The spatial extent of H₂BCH₂⁺ from density matrices under an energy cap

H₂BCH₂⁺ has the twofold axis z pointing from B to C, and its two ends twisted by τ from the planar (yz) form. It has B–H = 1.22 Å, B–C = 1.48 Å, C–H′ = 1.11 Å, ∠HBC = 120°, ∠H′CB = 123° and τ = 90°. Ĥ is the Coulomb Hamiltonian of 8 electrons (6 more are frozen) in 8 orbitals: 4a₁² 1b₁² 5a₁² 1b₂² of Hartree–Fock (RHF) in cc-pVDZ, and the lowest 4 of the 7 virtual combinations closest to the STO-3G space. Its rounded integrals define a finite-basis problem, not the continuum one. Energies are in mEh, with totals counted from E(RHF) = −64.515 Eh. The Fock levels are 4a₁ −961 (40% on C), 1b₁ −902 (57% on C), 5a₁ −790 (42% on B), 1b₂ −747 (50% on B), 2b₂ −177 (89% on C), 2b₁ −60 (90% on B), 6a₁ 283 (53% on H′) and 3b₁ 352 (50% on H′). Percentages are uncertified weights of orbitals on sets of like atoms and, below, of vectors in excitations i → a of the RHF determinant (only the largest are listed).

ψ is the lowest of 480 ¹A₁ states (in C₂v), and A is the spatial extent, Σr² over the 8 active electrons, about the centre of nuclear charge (in a₀²). Operators are projected on these states. Enclose ⟨A⟩ in ψ by semidefinite programs over the 337 elements of the one- and two-electron density matrices, given the electron number N, the spin S and an upper bound U on the energy. Bounds are rounded outwards. Widths are taken from the printed bounds; other table entries, intermediate steps and diagnostics use unrounded values.

The one-electron matrix of A has the rounded eigenvalues 3.52, 4.12, 4.34, 5.64, 9.4, 10.21, 11.58, 12.06. Filling the unrounded ones from either end with 4 pairs gives A₋ = 35.2 ≤ A ≤ A₊ = 86.6. Shell by shell, RHF gives 2×6.793 (4a₁) + 2×7.049 (1b₁) + 2×8.645 (5a₁) + 2×9.164 (1b₂) ≈ 63.30. Every state has ⟨O†O⟩ ≥ 0 for O ~ aa (D), a†a† (Q) and a†a (G), and ⟨O†O + OO†⟩ ≥ 0 for aaa (T1) and a†aa (T2). For O ~ a†a that keep its spin and spatial symmetry, the eigenstate ψ also obeys 7 Brillouin equations ⟨[Ĥ, O]⟩ = 0 (B) and, being the lowest, stability, ⟨[O†, [Ĥ, O]]⟩ ≥ 0 (St). So ⟨A⟩ lies between the extremes of A over all density matrices that pass these tests and have ⟨Ĥ⟩ ≤ U; no gap is needed. With U = −28.32, from full CI, verified dual solutions give these intervals, whose widths are in units of 0.149, the distance from RHF's 63.302 to the uncertified true 63.153:
conditions | largest block | seconds | energy ≥ | ⟨A⟩ | width
D and occupations ≤ 2 | 15 | 0.20 | −2545 | [40.6, 86.5] | 310
DQ | 15 | 0.23 | −255 | [53.0, 67.1] | 95
DQG | 22 | 0.56 | −35.5 | [61.5, 64.5] | 20
DQG + B | 22 | 0.54 | −35.5 | [62.51, 63.43] | 6.2
DQG + T1 + T2 | 144 | 18 | −28.55 | [62.90, 63.40] | 3.4
DQG + T1 + T2 + B | 144 | 18 | −28.55 | [63.07, 63.22] | 1.0

B removes 69% of the DQG width. It cannot raise the energy bound, since the relaxed set is closed under orbital rotations. T1 and T2 take the distance from that bound to U from 7.18 to 0.23, for which a square-root law predicts a width of 3×√(0.23/7.18) ≈ 0.54; it is 0.5. Keeping occupations between 0 and 2, DQG + B gives [62.1, 63.7] without D, [62.1, 63.6] without Q and [55.5, 64.7] without G.

On states of this N and S, with the squares O†O sorted by O's spin, the DQG certificates read, with rounded multipliers, A − 61.5 ⪰ 0.0992(U − Ĥ) + squares, whose mean in ψ includes 61% from singlet G, 18% from triplet G and 10% from singlet D; and 64.5 − A ⪰ 0.0974(U − Ĥ) + squares, whose mean in ψ includes 65% from singlet G, 16% from triplet G and 7.8% from singlet D. DQG's extreme one-electron density matrices (uncertified) differ most in:
element | of A | at the minimum | in ψ | at the maximum
1b₂–2b₂ | 2.25 | −0.199 | −0.058 | 0.035
1b₁–2b₁ | 1.43 | −0.079 | −0.011 | 0.034
1b₁–3b₁ | 3.95 | −0.031 | 0.013 | 0.073
4a₁–6a₁ | 2.55 | −0.034 | 0.007 | 0.049
The minimum has |⟨[Ĥ, O]⟩| = 150 for the rotation of 1b₁ into 3b₁, and a violated doublet T2 condition, led by a†(2b₂) a(2b₂) a(1b₂). The maximum has |⟨[Ĥ, O]⟩| = 160 for the rotation of 1b₁ into 3b₁, and a violated doublet T2 condition, led by a†(2b₁) a(2b₁) a(4a₁).

Looser caps give these intervals, beside the extremes over genuine states under the same cap:
cap U | all ¹A₁ states (uncertified) | DQG | DQG + B | DQG + B + St
none | – | [35.2, 86.6] | [43.6, 79.3] | [50.1, 71.5]
0 (RHF) | [60.3, 65.9] | [59.8, 66.2] | [61.7, 64.0] | [61.7, 63.9]
−27.6 (CISD) | [62.70, 63.60] | [61.5, 64.5] | [62.48, 63.46] | [62.48, 63.46]
−28.32 (full CI) | [63.10, 63.20] | [61.5, 64.5] | [62.51, 63.43] | [62.51, 63.43]

Under the RHF cap, DQG + B gives a narrower interval than perfect knowledge of which density matrices belong to states would. With no cap, B and St leave 42% of DQG's interval, and B alone 69%. The RHF value, 63.302, is first excluded by DQG + T1 + T2 + B, and that proves that correlation in this space lowers ⟨A⟩ by 0.08 to 0.24 a₀².